A band-filling lower bound for the attractive Hubbard model on the pyrochlore lattice at n = 3/8

Spin-½ electrons move on an infinite three-dimensional lattice with sites A, B, C and D in each cell. Each cell's bonds, with the far end's cell offset in brackets, are A–B, A–C, A–D, B–C, B–D, C–D, B–A(1,0,0), C–A(0,1,0), D–A(0,0,1), B–D(1,0,−1), B–C(1,−1,0), C–D(0,1,−1). Each site has six bonds.

  H = −Σ_bonds t T_ij + Σ_sites U d_i,

with T_ij = Σ_σ (c†_iσ c_jσ + h.c.), n_i = n_i↑ + n_i↓ and d_i = n_i↑ n_i↓. Here t = 1 and U = −2. There are n = 3/8 electrons per site, or 3/2 per cell, and e is the ground-state energy per site. How well does Pauli's principle for the Hubbard operators bound e?

Bounds are rounded outwards (lower ones down, upper ones up). Gaps and percentages come from the printed numbers.

All sites are equivalent, so a ground state averaged over lattice symmetries and spin rotations has ⟨n_iσ⟩ = 3/16. Split c_σ into ξ_σ = c_σ(1 − n_−σ) and η_σ = c_σ n_−σ. Their mean anticommutators are 13/16 and 3/16, with no cross term. On a site Σ_σ η†η = 2d and ξ†η = 0, so for any μ and λ, H − μN is a quadratic form in (ξ, η). Each level ε of the hopping matrix gives it the block [[ε − μ, ε − λ], [ε − λ, ε − μ − 1]]. Since 0 ≤ A†A ≤ {A, A†} for any sum A of these operators, the matching block of occupations lies between 0 and diag(13/16, 3/16). Its least energy f is the sum of the negative eigenvalues of that diagonal matrix times the form's block. They solve E² − τE + D = 0, with τ the product's trace and D its determinant. With both spins,
  e ≥ 0.375μ + 2 avg f(ε),
where avg is the mean over the levels.

At wave vector k the levels solve ε⁴ − (12 + 2 cos k₁ + 2 cos k₂ + 2 cos k₃ + 2 cos(k₁ − k₃) + 2 cos(k₁ − k₂) + 2 cos(k₂ − k₃))ε² + (16 + 8 cos k₁ + 8 cos k₂ + 8 cos k₃ + 8 cos(k₁ − k₃) + 8 cos(k₁ − k₂) + 8 cos(k₂ − k₃))ε − 8 cos k₁ − 8 cos k₂ − 8 cos k₃ − 8 cos(k₁ − k₃) − 8 cos(k₁ − k₂) − 8 cos(k₂ − k₃) = 0. Let w sum the products of t over the walks of j steps from A to each site. By j:
    1: 1 on B(−1,0,0), C(0,−1,0), D(0,0,−1), B, C, D. Σw² = 6.
    2: 6 on A; 2 on 6 sites; 1 on 18 sites. Σw² = 78.
    3: 13 on 6 sites; 12 on A; 4 on 18 sites; 2 on 6 sites; 1 on 42 sites. Σw² = 1512.
    4: 78 on A; 50 on 6 sites; 25 on 12 sites; 24 on 6 sites; 12 on 6 sites; 8 on 12 sites; 7 on 24 sites; 6 on 6 sites; 2 on 24 sites; 1 on 54 sites. Σw² = 35214.
    5: 300 on A; 252 on 6 sites; 126 on 12 sites; 120 on 6 sites; 80 on 6 sites; 56 on 12 sites; 48 on 24 sites; 41 on 6 sites; 20 on 6 sites; 18 on 12 sites; 16 on 6 sites; 10 on 24 sites; 9 on 24 sites; 8 on 6 sites; 4 on 18 sites; 2 on 66 sites; 1 on 42 sites. Σw² = 902496.
    6: 1512 on A; 1176 on 6 sites; 682 on 12 sites; 641 on 6 sites; 460 on 6 sites; 348 on 12 sites; 291 on 24 sites; 242 on 6 sites; 156 on 6 sites; 140 on 12 sites; 120 on 6 sites; 83 on 12 sites; 80 on 12 sites; 72 on 24 sites; 62 on 6 sites; 44 on 18 sites; 25 on 24 sites; 24 on 12 sites; 22 on 6 sites; 21 on 24 sites; 14 on 12 sites; 12 on 24 sites; 10 on 6 sites; 6 on 26 sites; 3 on 48 sites; 2 on 54 sites; 1 on 54 sites. Σw² = 24590208.
The moment M_j = avg ε^j is (−1)^j w at the start, and M_2j = Σw². These and longer walks give M_1 = 0, M_2 = 6, M_3 = −12, M_4 = 78, M_5 = −300, M_6 = 1512, M_7 = −7056 and M_8 = 35214.

A site's |t| add up to 6, so x = ε/6 lies in [−1, 1], and any polynomial p(x) ≤ f there gives a bound. It suffices that p ≤ 0, p ≤ τ and p² − τp + D ≥ 0, which exact root isolation confirms. The mean of x^j is M_j/6^j.
  μ = −2.2, λ = −1.6: τ = ε + 2.0125, D = (39/1280)ε + 39/3200, p = −2.86x² + 1.125x − 0.111, and −0.825 + 2(−0.111 − 2.86 × 1/6) gives e ≥ −2.0004.
  μ = −3.5, λ = −2.9: τ = ε + 3.3125, D = (39/1280)ε + 663/12800, p = −2.849x⁴ + 1.122x³ + 0.141x² − 0.049x − 0.006, and −1.3125 + 2(−0.006 + 0.141 × 1/6 + 1.122 × (−1/18) − 2.849 × 13/216) gives e ≥ −1.7452.
  μ = −3.2, λ = −2.7: τ = ε + 3.0125, D = −39/1024, p = 4.541x⁶ + 0.305x⁵ − 6.682x⁴ + 1.242x³ + 0.676x² − 0.05x − 0.039, and −1.2 + 2(−0.039 + 0.676 × 1/6 + 1.242 × (−1/18) − 6.682 × 13/216 + 0.305 × (−25/648) + 4.541 × 7/216) gives e ≥ −1.7242.
For the last, with each entry rounded from its exact value:
ε | τ | D | roots | f | p
−6 | −2.988 | −0.038 | −3.000, 0.013 | −3.000 | −3.001
−4.5 | −1.488 | −0.038 | −1.513, 0.025 | −1.513 | −1.524
−3 | 0.013 | −0.038 | −0.189, 0.202 | −0.189 | −0.356
−1.5 | 1.513 | −0.038 | −0.025, 1.537 | −0.025 | −0.029
0 | 3.013 | −0.038 | −0.013, 3.025 | −0.013 | −0.039
1.5 | 4.513 | −0.038 | −0.008, 4.521 | −0.008 | −0.015
3 | 6.013 | −0.038 | −0.006, 6.019 | −0.006 | −0.077
4.5 | 7.513 | −0.038 | −0.005, 7.518 | −0.005 | −0.406
6 | 9.013 | −0.038 | −0.004, 9.017 | −0.004 | −0.007

Upper bounds come from trial states. Uncorrelated sites, filled at random so as to minimize just the on-site terms, have energy −0.375. A Hartree–Fock state with no appreciable local spins and about equal densities on all sites gives e ≤ −1.6282. Separate rods holding 17/24 of the bonds, in matrix-product states of bond dimension 50, give e ≤ −1.3812. A gap is the distance from a lower bound to −1.6282, relative to the energy −0.375 + 1.6282 = 1.2532 gained over the uncorrelated sites.

Higher degrees use longer walks:
highest degree allowed | μ | λ | lower bound | gap | seconds
2 | −2.2 | −1.6 | −2.0004 | 30% | 0.4
4 | −3.5 | −2.9 | −1.7452 | 9.3% | 0.3
6 | −3.2 | −2.7 | −1.7242 | 7.7% | 0.3
8 | −3.27 | −2.73 | −1.6879 | 4.8% | 0.4
12 | −3.36 | −2.83 | −1.6799 | 4.1% | 0.5
16 | −3.29 | −2.76 | −1.6749 | 3.7% | 0.9
24 | −3.29 | −2.77 | −1.6728 | 3.6% | 1

Bounding the two parts of H separately gives −1.5671 for the free band (at degree 24) and −0.375 for the on-site term, or −1.9421 together, a gap of 25%. The table's last row closes 86% of that. With λ = μ, so that no multiple of ξ†η = 0 is added to H − μ Σ c†c, degree 24 gives −1.8880 in place of −1.6728.

Anderson's bound instead spreads one cell of H − μN over equivalent terms of an operator h on the sites A001 B001 C001 D001 D010 A011, numbered from 1, and takes its lowest level over all particle numbers. Sites are named by position, so B100 is site B of cell (1,0,0). The best weights, at μ = −2.54, round to
  h = −0.42(T_12 + T_14 + T_24)/3 − 6.32(T_13 + T_23 + T_34)/3 − 5.44(T_35 + T_36)/2 + 0.18 T_56 − 0.28(d_1 + d_2 + d_4)/3 − 7.72 d_3 − 0.24(n_1 + n_2 + n_4)/3 + 10.05 n_3 + 0.35(n_5 + n_6)/2.
With 0, 1, 2, … electrons the lowest levels are about 0.00, −2.31, −4.900, −4.905, −4.910, −4.903, −4.908, −4.896, −4.901, −4.888, −4.893, 5.73, 12.32. The proved minimum gives e ≥ [−4.9096 − 2.54 × 1.5]/4 = −2.1799. A separate certificate, not shown, has less rounded coefficients, and its own minimum over all particle numbers gives −2.1774.
Below, U varies, and new upper bounds are from mean-field states.
U | separate parts | degree 24 | cluster | upper bound
−0.5 | −1.6608 | −1.5870 | −2.1103 | −1.5755
−1 | −1.7546 | −1.6110 | −2.1306 | −1.5930
−2 | −1.9421 | −1.6728 | −2.1774 | −1.6282
−4 | −2.3171 | −1.8273 | −2.2905 | −1.7074
−8 | −3.0671 | −2.2427 | −2.5911 | −2.0420
The cluster never beats the degree-24 bound here.

Result: −1.6728 ≤ e ≤ −1.6282, a gap of 3.6%. The lower bound comes from band filling at degree 24, by a separate certificate that is not shown.